20 strictly correlated electrons in a Gaussian cloud with a Gaussian core

In continuous three-dimensional space, 20 electrons have a density ρ that is the sum of a part ∝ exp(−r²), holding 3, and a part ∝ exp(−r²/4), holding 17. Pairs at distance d repel with w = 1/d. V is the least mean repulsion of any plan, a joint distribution of the 20 positions with density ρ.

Bounds on V are rounded outwards (lower ones down, upper ones up), and percentages come from the printed numbers unless stated otherwise.

A first bound uses only ∫r²ρ = 3·1.5 + 17·6 = 106.5. As Σ_{i<j} d² = 20Σ|r_i|² − |Σr_i|², the mean d² of the 190 pairs is at most (2/19)·106.5 ≈ 11.2, and since w is falling and convex in d², V is at least 190 times w at that d²: V ≥ 56.7.

Upper bounds. The mean number N(r) within r is 1, 2, … at r = 0.677, 0.888, 1.05, 1.20, 1.34, 1.47, 1.60, 1.72, 1.85, 1.98, 2.12, 2.26, 2.40, 2.56, 2.73, 2.92, 3.14, 3.43, 3.86. Cut ρ into 2000 thin shells of equal weight, deal them into 100 equally likely configurations, optimize each one's angles and rotate it at random. Placing electrons at N(r) = t, 1 + t, 2 + t, … for 0 < t < 1 gives V ≤ 71.916, the zigzag t, 2 − t, 2 + t, 4 − t, 4 + t, … gives 71.850, and annealing the deal gives 71.832 (12 s).

Lower bounds. Suppose w ≥ g = u(r) + u(r′) + Σ_{l≤L} K_l(r, r′) P_l(cos θ) at all radii and mutual angles θ, where each kernel K_l is positive semidefinite. Summed over all pairs and self-pairs, its term is a sum of squared multipole moments, which average at least those of ρ (zero for l > 0). So V ≥ 19∫ρu + ½∬ρρK₀ − ½Σ∫ρK_l(r, r). A semidefinite program finds g in 20 radial splines, and interval arithmetic checks it everywhere, lowering it slightly where needed. Gaps to the best plan are relative to its repulsion:
L | unknowns | V ≥ | gap | time | g at r = r′ = 2
0 | 210 | 51.308 | 29% | 4 s | 0.250
1 | 420 | 66.898 | 6.9% | 9 s | 0.353 + 0.155 cos θ
2 | 630 | 70.118 | 2.4% | 9 s | 0.385 + 0.207 cos θ + 0.071 P₂
3 | 840 | 71.461 | 0.52% | 10 s | 0.408 + 0.250 cos θ + 0.122 P₂ + 0.045 P₃
4 | 1050 | 71.739 | 0.13% | 14 s | 0.418 + 0.270 cos θ + 0.149 P₂ + 0.067 P₃ + 0.020 P₄
6 | 1470 | 71.768 | 0.089% | 18 s | 0.423 + 0.280 cos θ + 0.163 P₂ + 0.079 P₃ + 0.030 P₄ + 0.007 P₅
8 | 1890 | 71.769 | 0.088% | 27 s | 0.423 + 0.280 cos θ + 0.163 P₂ + 0.080 P₃ + 0.030 P₄ + 0.007 P₅
Terms of g under 0.0005 in size are left out.

So 71.769 ≤ V ≤ 71.832. What follows is uncertified. In the best plan, multipole fluctuations account for 12% of the unrounded gap (l = 1), 8% (l = 2), 3% (l = 3), 5% (l = 4) and 4% (l = 5). The rest is any other l, w − g on the plan's pairs, and discretization.

The bound's derivative approximates the Kantorovich potential v = δV/δρ; a trap −v would balance the repulsion. The last three columns are averages over the best plan, for an electron at r and for the count within r:
r | N(r) | ρ | v − v(4.7) | r² × outward force | distance to nearest neighbour | count's variance
0.38 | 0.20 | 0.83 | 6.94 | 0.17 | 1.2 | 0.2
0.56 | 0.60 | 0.75 | 6.71 | 0.49 | 1.2 | 0.2
1 | 2.66 | 0.50 | 5.89 | 2.13 | 1.3 | 0.6
1.3 | 4.73 | 0.35 | 5.23 | 3.81 | 1.3 | 0.5
1.6 | 7.03 | 0.24 | 4.54 | 5.78 | 1.4 | 1.0
1.8 | 8.60 | 0.19 | 4.10 | 7.14 | 1.5 | 1.7
2.1 | 10.88 | 0.13 | 3.45 | 9.11 | 1.6 | 0.6
2.4 | 12.99 | 0.092 | 2.86 | 10.87 | 1.7 | 0.9
2.8 | 15.40 | 0.054 | 2.16 | 12.74 | 2.0 | 0.4
3.2 | 17.22 | 0.030 | 1.56 | 14.18 | 2.3 | 0.6
4.1 | 19.35 | 0.0057 | 0.519 | 16.18 | 2.9 | 0.2
4.7 | 19.80 | 0.0015 | 0 | 17.02 | 3.2 | 0.2

How closely the rounded series for g follow w at r = r′ = 2:
θ | w | L = 1 | L = 2 | L = 4 | L = 8
15° | 1.915 | 0.503 | 0.649 | 0.880 | 0.929
30° | 0.966 | 0.487 | 0.609 | 0.767 | 0.792
45° | 0.653 | 0.463 | 0.549 | 0.626 | 0.633
60° | 0.500 | 0.431 | 0.480 | 0.499 | 0.500
75° | 0.411 | 0.393 | 0.410 | 0.408 | 0.409
90° | 0.354 | 0.353 | 0.350 | 0.351 | 0.353
105° | 0.315 | 0.313 | 0.303 | 0.315 | 0.315
120° | 0.289 | 0.276 | 0.273 | 0.288 | 0.288
150° | 0.259 | 0.219 | 0.250 | 0.256 | 0.259
180° | 0.250 | 0.198 | 0.249 | 0.250 | 0.249

Each program's dual is a relaxed pair distribution. In any plan 20 + 2⟨Σ_{i<j} P_l(cos θ)⟩ is a mean square, but these distributions need to keep it nonnegative only for l ≤ L:
l | L = 1 | L = 2 | L = 4 | L = 8 | plan
1 | 0.02 | 0.1 | 0.3 | 0.2 | 0.2
2 | −164 | 0.9 | 0.4 | 0.7 | 0.6
3 | 47 | −160 | 1.7 | 0.5 | 0.6
4 | 151 | 148 | 10 | 12 | 12
5 | −13 | 8 | −22 | 1.2 | 1.9
6 | −80 | 120 | 91 | 55 | 61